Testing a local energy checked on a grid for a Morse-like well

A particle on the line has H = −d²/dx² + V with V = 2e^(−4x) − 4e^(−3x) − 2e^(−2x) (ħ²/2m = 1). E₀ is its lowest energy. Put y = e^(−x) > 0, so that y′ = −y and V = 2y⁴ − 4y³ − 2y². Let C be the least value of Hξ/ξ at y = 1, 2 and 3, where ξ > 0 has −ξ′/ξ = 5/3 − 2y²/3. Prove or refute the claim E₀ ≥ C.

Bounds are rounded outwards (lower ones down, upper ones up), and in the proof C is rounded towards E₀. Gaps and percentages come from the rounded numbers as printed.

The local energy is 2y⁴ − 4y³ − 2y² + 4y²/3 − (4y⁴/9 − 20y²/9 + 25/9) = 14y⁴/9 − 4y³ + 14y²/9 − 25/9, with the values
  y = 1: 14/9 − 4 + 14/9 − 25/9 = −11/3
  y = 2: 224/9 − 32 + 56/9 − 25/9 = −11/3
  y = 3: 126 − 108 + 14 − 25/9 = 263/9
so C = −11/3 < −3.666. But at y = 3/2 it is 63/8 − 27/2 + 7/2 − 25/9 = −353/72, which is lower, so Barta's inequality with ξ does not give C.

For real W(x), integrating ‖ψ′ + Wψ‖² by parts gives H = A†A + U, with A = d/dx + W and U = V + W′ − W². As A†A ≥ 0, E₀ ≥ inf U, and a number lies under U if the difference can be written with no negative term. With W = ky² + by + a, U = (2 − k²)y⁴ − (2bk + 4)y³ − (2ak + b² + 2k + 2)y² − (2ab + b)y − a², and inf U is largest near a = 1.47, b = 0.874 and k = −1.31. For W = −13y²/10 + 17y/20 + 3/2,
  W′ = 13y²/5 − 17y/20 and W² = 169y⁴/100 − 221y³/100 − 1271y²/400 + 51y/20 + 9/4
  U = 31y⁴/100 − 179y³/100 + 1511y²/400 − 17y/5 − 9/4
  U + 101/30 = (y − 2)²[(31/100)(y − 55/62)² + 91/9920] + (27/320)(y − 10/9)² ≥ 0
so E₀ ≥ −101/30 > −3.367. That exceeds C, so the claim is true here.

Upper bound. The mean energy of any trial state is at least E₀. Take ψ = φ = y⁴ e^(−3y), so that ψ′/φ = 3y − 4. Averaging over the normalized φ², ⟨yⁿ⁺¹⟩/⟨yⁿ⟩ = (n + 8)/6, so ⟨y⟩ = 4/3, ⟨y²⟩ = 2, ⟨y³⟩ = 10/3 and ⟨y⁴⟩ = 55/9. Then
  kinetic = ⟨9y² − 24y + 16⟩ = 18 − 32 + 16 = 2
  potential = ⟨2y⁴ − 4y³ − 2y²⟩ = 110/9 − 40/3 − 4 = −46/9
and E₀ ≤ 2 − 46/9 = −28/9 < −3.111.

So −3.367 ≤ E₀ ≤ −3.111, a gap of 7.7% of the binding energy. Numerically (uncertified) E₀ ≈ −3.3035. On the same scale the lower bound misses it by 1.9%, and the upper by 5.8%. C ≈ −3.6667 lies below the numerical E₀ by 11% of that scale.